Quantum energy of scalar vibrations on a three-dimensional net with coordination 4 and 5 at T = 1/2

The infinite net has sites A, B, C and D in each cell (r₁,r₂,r₃). The bonds are A–B, A–B(0,1,0), A–C, A–C(−1,−1,−1), A–D(0,0,−1), B–C(−1,0,0), B–D, C–D, C–D(0,1,0) and their translates, where a bare letter means cell 0. Each site has one displacement u, with mass 1. Bonds have energy ½κ(u − u′)², with κ = 1 on every bond. With ħ and Boltzmann's constant 1, bound W, the excess of the quantum over the classical mean energy per mode.

Bounds are rounded outwards (lower ones down, upper ones up), and the gaps between them come from the printed numbers.

W is the mean of g = T(y coth y − 1), y = √x, over the eigenvalues x = ω² of D, the matrix of force constants. As a sum of 2Tx/(x + ν²) over Matsubara frequencies ν, g(x) has derivatives of alternating sign. The absolute entries of D map the site weights (3, 2, 3, 2) to (27, 19, 27, 19), at most 19/2 times as much, so x ≤ 19/2.

Summing the squares in a row of Dᵏ gives the diagonal of D²ᵏ.
At A and C, D²: 5² + 5×1² = 30; D⁴: 30² + 2×10² + 3×9² + 2×2² + 13×1² = 1364; D⁶: 197² + 86² + 84² + 2×70² + 69² + 2×27² + 2×15² + 10×14² + 13² + 6×3² + 9×2² + 19×1² = 71968.
At B and D, D²: 4² + 4×1² = 20; D⁴: 20² + 3×9² + 8² + 2×2² + 11×1² = 726; D⁶: 115² + 2×70² + 69² + 57² + 2×27² + 4×14² + 7×13² + 4² + 2×3² + 12×2² + 16×1² = 34558.

For k = 0, 1, …, the moments mₖ = ⟨xᵏ⟩ begin 1, 9/2, 25, 156, 1045, 7337, 53263, 396502. The means of (19/2 − x)xᵏ begin 5, 71/4, 163/2, 437, 5181/2, 32877/2.

A Gauss, Radau or Lobatto rule replaces the spectrum by a few weighted nodes with the same moments up to order K, fixing none, one or both ends of x's range as nodes. The others are the roots of a polynomial that is orthogonal under the weight which vanishes at those ends. The rule integrates a Hermite interpolant of g, whose remainder has one sign, so rules with a node at 0 give lower bounds and the others upper bounds.
K = 1: Lobatto gives (10/19) g(0) + (9/19) g(19/2), so W ≥ 0.496.
   Gauss gives g(9/2), so W ≤ 0.592.
K = 2: Radau gives (19/100) g(0) + (81/100) g(50/9), so W ≥ 0.5668.
   Radau gives (100/119) g(71/20) + (19/119) g(19/2) ≈ 0.4089 + 0.1673, so W ≤ 0.5762.
K = 3: Lobatto gives 0.1194 g(0) + 0.78758 g(326/71) + 0.09303 g(19/2) ≈ 0 + 0.47357 + 0.09746, so W ≥ 0.5710.
   Gauss, from the roots of 19x² − 174x + 308, gives 0.5181 g((87 − √1717)/19) + 0.4819 g((87 + √1717)/19) ≈ 0.1801 + 0.3925, so W ≤ 0.5726.
K = 4: Radau, from the roots of 154x² − 1605x + 3578, gives (411/7156) g(0) + 0.575249 g(3.23085) + 0.3673165 g(7.191231) ≈ 0 + 0.258566 + 0.313485, so W ≥ 0.57205.
   Radau, from the roots of 493x² − 3938x + 5944, gives 0.409430 g(2.02045) + 0.548501 g(5.96738) + 0.0420689 g(19/2) ≈ 0.12228 + 0.40589 + 0.04407, so W ≤ 0.57224.
K = 5: Lobatto, from the roots of 8916x² − 82927x + 161254, gives 0.0397997 g(0) + 0.491109 g(2.76874) + 0.443464 g(6.53218) + 0.0256272 g(19/2) ≈ 0 + 0.193438 + 0.351845 + 0.026847, so W ≥ 0.572130.
   Gauss, from the roots of 411x³ − 5621x² + 21798x − 21682, gives 0.263086 g(1.5323) + 0.489316 g(4.50945) + 0.24760 g(7.6346) ≈ 0.061193 + 0.289965 + 0.221004, so W ≤ 0.572162.
K = 6: Radau, from the roots of 10841x³ − 165627x² + 755908x − 975274, gives 0.02375 g(0) + 0.3601515 g(2.191778) + 0.4286264 g(5.214056) + 0.1874677 g(7.872000) ≈ 0 + 0.1156310 + 0.2853325 + 0.1711860, so W ≥ 0.572149.
   Radau, from the roots of 243879x³ − 3001917x² + 10270790x − 8845082, gives 0.2016555 g(1.308274) + 0.4583123 g(3.909171) + 0.32625265 g(7.0915980) + 0.01377954 g(19/2) ≈ 0.04055772 + 0.24163484 + 0.27552603 + 0.01443543, so W ≤ 0.572155.

Gaps are relative to the last row's midpoint, W ≈ 0.572.
K | W ≥ | W ≤ | gap/W
6 | 0.5721495 | 0.5721541 | 0.00080%
7 | 0.57215131 | 0.57215208 | 0.00013%
8 | 0.57215174 | 0.57215186 | 2.1×10⁻⁵%
These rules and 16 exact moments took 0.1 s. The Wigner–Kirkwood series begins 3/4 − 5/18 + 52/315 − 209/1890 ≈ 0.5267. At K = 8, knowing only x ≤ 19 gives W ≤ 0.57215195, and having no ceiling W ≤ 0.57215208, which multiply the gap by 1.8 and 2.8.

Taking diagonal elements on C alone, with moments 1, 5, 30, 197, 1364, 9782, …, bounds its kinetic energy per coordinate: 0.562147373 ≤ ⟨p²/2m⟩ ≤ 0.562147432, where classically it is 1/4.